Casimir bounds for Fe₁₀ as a three-armed dendrimer

All 10 sites are Fe³⁺ (s = 5/2). H = Σ J Sᵢ·Sⱼ over 9 bonds (model values, cm⁻¹):
J = 40 on 1–2, 1–3, 1–4
J = 20 on 2–5, 2–6, 3–7, 3–8, 4–9, 4–10
Bound E₀, the lowest of its 6.0×10⁷ energies, by splitting H into solvable pieces.

Bounds are rounded outwards (lower ones down, upper ones up). Gaps, the slack and its shares come from the printed numbers.

If H is a sum of pieces, E₀ is at least the sum of their lowest eigenvalues. S(A) sums the spins on the sites A, so S(A)² = Σ s(s+1) + 2Σ Sᵢ·Sⱼ. Two such spins of sizes a and b, coupled to c (written a ⊗ b → c), have S(A)·S(B) = [c(c+1) − a(a+1) − b(b+1)]/2. Images are under the 48 symmetries generated by (9 10), (7 8), (3 4)(7 9)(8 10), (5 6) and (2 3)(5 7)(6 8).

Minimizing each bond, E₀ ≥ −3×40×(5/2)×(5/2 + 1) − 6×20×(5/2)×(5/2 + 1) = −2100. That would need S₁·S(2,3,4) = −3×8.75 = −26.25, below its minimum −21.25.

A star is a site with some of its neighbours. A linear program shares the couplings among stars:
  20 S₁·S(2,3,4) ≥ −20×(5/2)×(15/2 + 1) = −425
  20 S₂·S(1,5,6) ≥ −20×(5/2)×(15/2 + 1) = −425; likewise S₃·S(1,7,8) and S₄·S(1,9,10)
Pairs in several pieces get their full J: 2×20 = 40 on 1–2 (and pairs equivalent by symmetry). So E₀ ≥ −425 − 3×425 = −1700.

Any state's mean energy bounds E₀ from above. A collinear state with 2, 3, 4 down satisfies every bond and gives −3×250 − 6×125 = −1500. In a coupled state Sᵢ acts as gᵢS(A) (projection theorem), with g = 1 at first. Joining A to B adds the energy K times the product S(A)·S(B), where K = Σ J gᵢgⱼ over the bonds between them:
  Align S(1,9,10) to 15/2: g = 1/3.
  Align S(5,6) to 5: g = 1/2.
  Align S(7,8) to 5: g = 1/2.
  S(1,9,10) with S₄, 15/2 ⊗ 5/2 → 5: product (30 − 63.75 − 8.75)/2 = −21.25, K = 40×(1/3) + 2×20×(1/3) = 80/3, energy −1700/3; g scales by (63.75 − 21.25)/30 = 17/12 and −5/12.
  S(1,4,9,10) with S(5,6), 5 ⊗ 5 → 10: product (110 − 30 − 30)/2 = 25, K = 0, energy 0; g scales by 1/2 and 1/2.
  S(1,4,5,6,9,10) with S₂, 10 ⊗ 5/2 → 15/2: product (63.75 − 110 − 8.75)/2 = −27.5, K = 40×(17/72) + 2×20×(1/4) = 175/9, energy −9625/18; g scales by (110 − 27.5)/63.75 = 22/17 and −5/17.
  S(1,2,4,5,6,9,10) with S(7,8), 15/2 ⊗ 5 → 25/2: product (168.75 − 63.75 − 30)/2 = 37.5, K = 0, energy 0; g scales by (63.75 + 37.5)/168.75 = 3/5 and 2/5.
  S(1,2,4…10) with S₃, 25/2 ⊗ 5/2 → 10: product (110 − 168.75 − 8.75)/2 = −33.75, K = 40×(11/60) + 2×20×(1/5) = 46/3, energy −517.5.
So E₀ ≤ −1700/3 − 9625/18 − 517.5 = −14570/9, with S = 10.

method | certified E₀ | relative gap to −1661.0
9 bonds | ≥ −2100.0 | 26%
+ 16 stars | ≥ −1700.0 | 2.3%
+ mixtures of S(A)², S(B)², S(A)·S(B) (0.1 s) | ≥ −1700.0 | 2.3%
SDP, ⟨O†O⟩ ≥ 0 for O linear in the spins (7 moments, <0.1 s) | ≥ −2100.1 | 26%
SDP, O quadratic (86 moments, <0.1 s) | ≥ −1663.2 | 0.13%
collinear | ≤ −1500.0 | 9.7%
coupled | ≤ −1618.8 | 2.5%
matrix-product state (73 multiplets kept, S = 10, 2 s) | ≤ −1661.0 | 0

Uncertified ⟨Sᵢ·Sⱼ⟩, averaged over images, in the matrix-product state (coupled state in brackets): −6.83 (−6.59) on 1–2, −7.01 (−6.90) on 2–5. The last split's slack, −1661 + 1700 = 39, divides among its pieces by how far their means in that state (from unrounded correlations) exceed their minima:
piece | mean | minimum | share with images
20 S₂·S(1,5,6) | −417.0 | −425 | 62%
20 S₁·S(2,3,4) | −410 | −425 | 38%